Sums of squares for a spin-½ chain with XYY, ZXZ and XZ terms

Each site n ∈ ℤ has a spin ½, with Pauli matrices Xₙ, Yₙ, Zₙ, and

H = Σₙ [XₙYₙ₊₁Yₙ₊₂ − ZₙXₙ₊₁Zₙ₊₂ − 0.75 XₙZₙ₊₁].

Bound the ground-state energy per site, e, by writing H as a constant plus squares.

Bounds are rounded outwards (lower ones down, upper ones up), but values after ≈ are rounded to the nearest. Gaps come from the printed numbers.

Term by term, e ≥ −2.75. Anticommuting terms do better, with a term shared among its translates where that helps: (0.5X₁Y₂Y₃ − Z₁X₂Z₃ + 0.5X₃Y₄Y₅ − 0.75X₃Z₄)² = 2.0625, so e ≥ −√2.0625 ≥ −1.437.

A square A†A has a nonnegative mean, and a Pauli string's lies in [−1, 1]. Write ≃ for equality once summed over translates.
A = 6 − 3X₃Z₄ + 2X₁Y₂Y₃ − 4Z₁X₂Z₃ + 2X₃Y₄Y₅ has A†A = 69 − 36X₃Z₄ + 24X₁Y₂Y₃ − 48Z₁X₂Z₃ + 24X₃Y₄Y₅ ≃ 69 − 36X₁Z₂ + 48X₁Y₂Y₃ − 48Z₁X₂Z₃.
The summand of H is then ≃ (1/48) A†A − 23/16, so e ≥ −23/16 ≈ −1.4375. That does no better than the anticommuting sets.

Matrix-product states of bond dimension χ give e ≤ −1.211 (χ = 2), −1.298 (χ = 4), −1.310 (χ = 8) and −1.311 (χ = 16 to 32). The best product state found has −0.875, which puts the correlation energy at about 0.436. Gaps to −1.311 below are fractions of that.

A semidefinite program finds the best squares built from all strings, of limited length, in a window of sites, with leftover terms of H bounded by their size:

most factors | most sites spanned | window | strings | e ≥ | gap | time
1 | 1 | 4 | 13 | −2.75 | 330% | 0.02 s
1 | 1 | 12 | 37 | −2.75 | 330% | 0.03 s
2 | 2 | 4 | 40 | −1.610 | 69% | 0.04 s
2 | 2 | 10 | 112 | −1.555 | 56% | 0.5 s
2 | 3 | 6 | 100 | −1.417 | 24% | 0.3 s
3 | 3 | 4 | 112 | −1.452 | 32% | 0.2 s
3 | 3 | 6 | 208 | −1.336 | 5.7% | 3 s
2 | 3 | 10 | 184 | −1.408 | 22% | 2 s

So −1.336 ≤ e ≤ −1.311. The lower bound comes from the row (3, 3, 6), by a separate certificate that is not printed. The row (2, 3, 6) falls from −1.417 to −1.447 when the squares may not use XₙYₙ₊₁ anywhere, −1.445 without Zₙ, −1.441 without Xₙ, −1.439 without Yₙ, −1.436 without ZₙXₙ₊₂, −1.435 without XₙZₙ₊₁, −1.431 without ZₙYₙ₊₂ and −1.430 without XₙXₙ₊₁. Other strings, which it uses no more than these, were not tested.

uncertified mean | best row's optimum | trial state
XₙYₙ₊₁Yₙ₊₂ | −0.259 | −0.207
ZₙXₙ₊₁Zₙ₊₂ | 0.774 | 0.801
XₙZₙ₊₁ | 0.404 | 0.404